An image state outside a metal in a pressing field

The image charge is 1, so v = 0.25/z. In atomic units H = −½ d²/dz² + V on the continuum z > 0, with a hard wall at 0 and V = −v + 0.0005z. Enclose E, the second level.

Bounds are rounded outwards (lower ones down, upper ones up), and coefficients so as to lower each tangent and raise the parabola; even an exact value may get a small safety margin. Gaps and percentages come from the printed numbers.

Since V ≥ −0.25/z, the Coulomb level with one node, n = 2, gives E ≥ −0.25²/(2·2²) = −1/128. V is convex in 1/z, so it lies above its tangent at z = 12, 0.01199 − 0.3221/z. Hence E ≥ 0.01199 − 0.3221²/(2·2²) ≥ −0.00098. V is concave in z², so it lies below the parabola −0.01055 + 0.00002115z² that touches at z = 23. Its frequency is ω = √0.0000423, so E ≤ −0.01055 + 3.5ω ≤ 0.01222.

Some values, each from the unrounded v:
z | V | tangent | parabola
0.5 | −0.500 | −0.632 | −0.0105
2 | −0.124 | −0.149 | −0.0105
4 | −0.0605 | −0.0685 | −0.0102
9 | −0.0233 | −0.0238 | −0.00884
10 | −0.0200 | −0.0202 | −0.00844
20 | −0.00250 | −0.00412 | −0.00209
30 | 0.00667 | 0.00125 | 0.00849
40 | 0.0138 | 0.00394 | 0.0233
90 | 0.0422 | 0.00841 | 0.161

Temple's E ≥ ⟨H⟩ − variance/(ρ − ⟨H⟩) needs a floor ρ under all but two levels. The tangent at z = 20, with n = 3, gives 0.01999 − 0.4501²/(2·3²) ≥ 0.00873. That is used as ρ.

Lehmann's and Ritz's bounds from z (1 + (α − 0.25)z)exp(−αz), with a geometric sequence of α chosen afresh in each row. The moments (uncertified) are Ritz's, and the variance is that of the mixture with the highest Temple bound. Gaps are relative to the last ⟨v⟩.
functions | first α | ratio | ⟨z⟩ | ⟨v⟩ | variance | lower | upper | gap/⟨v⟩ | seconds, given the α
2 | 0.17 | 1.5 | 19.1 | 0.0206 | 2.8e-6 | 0.00193 | 0.00237 | 0.020 | 0.01
3 | 0.2 | 1.2 | 18.0 | 0.0220 | 4.1e-7 | 0.002134 | 0.002198 | 0.0029 | 0.01
4 | 0.2 | 1.3 | 17.9 | 0.0220 | 3.1e-7 | 0.002149 | 0.002193 | 0.0020 | 0.01
6 | 0.1 | 1.2 | 17.7 | 0.0222 | 1.2e-8 | 0.0021734 | 0.0021753 | 8.6e-5 | 0.02
9 | 0.09 | 1.2 | 17.7 | 0.0222 | 5.7e-10 | 0.002174987 | 0.002175071 | 3.8e-6 | 0.03
13 | 0.08 | 1.2 | 17.7 | 0.0222 | 1.3e-12 | 0.00217506201 | 0.00217506221 | 9.0e-9 | 0.04

So 0.00217506201 ≤ E ≤ 0.00217506221. Half of the variance comes from z < 33 with two functions, and from z < 60 with 13. Relative to ⟨v⟩, the earlier lower bounds fall short of the best upper one by 45% (Coulomb) and 14% (tangent).

Varying the pressing field:
the pressing field | tangent | parabola | lower | upper
0.000175 | −0.00523 | 0.00373 | −0.003969 | −0.003968
0.00035 | −0.00287 | 0.00856 | −0.000551 | −0.000550
0.0005 | −0.00098 | 0.01222 | 0.002175 | 0.002176
0.0007 | 0.00139 | 0.01669 | 0.005600 | 0.005602
0.0014 | 0.00896 | 0.03022 | 0.016387 | 0.016389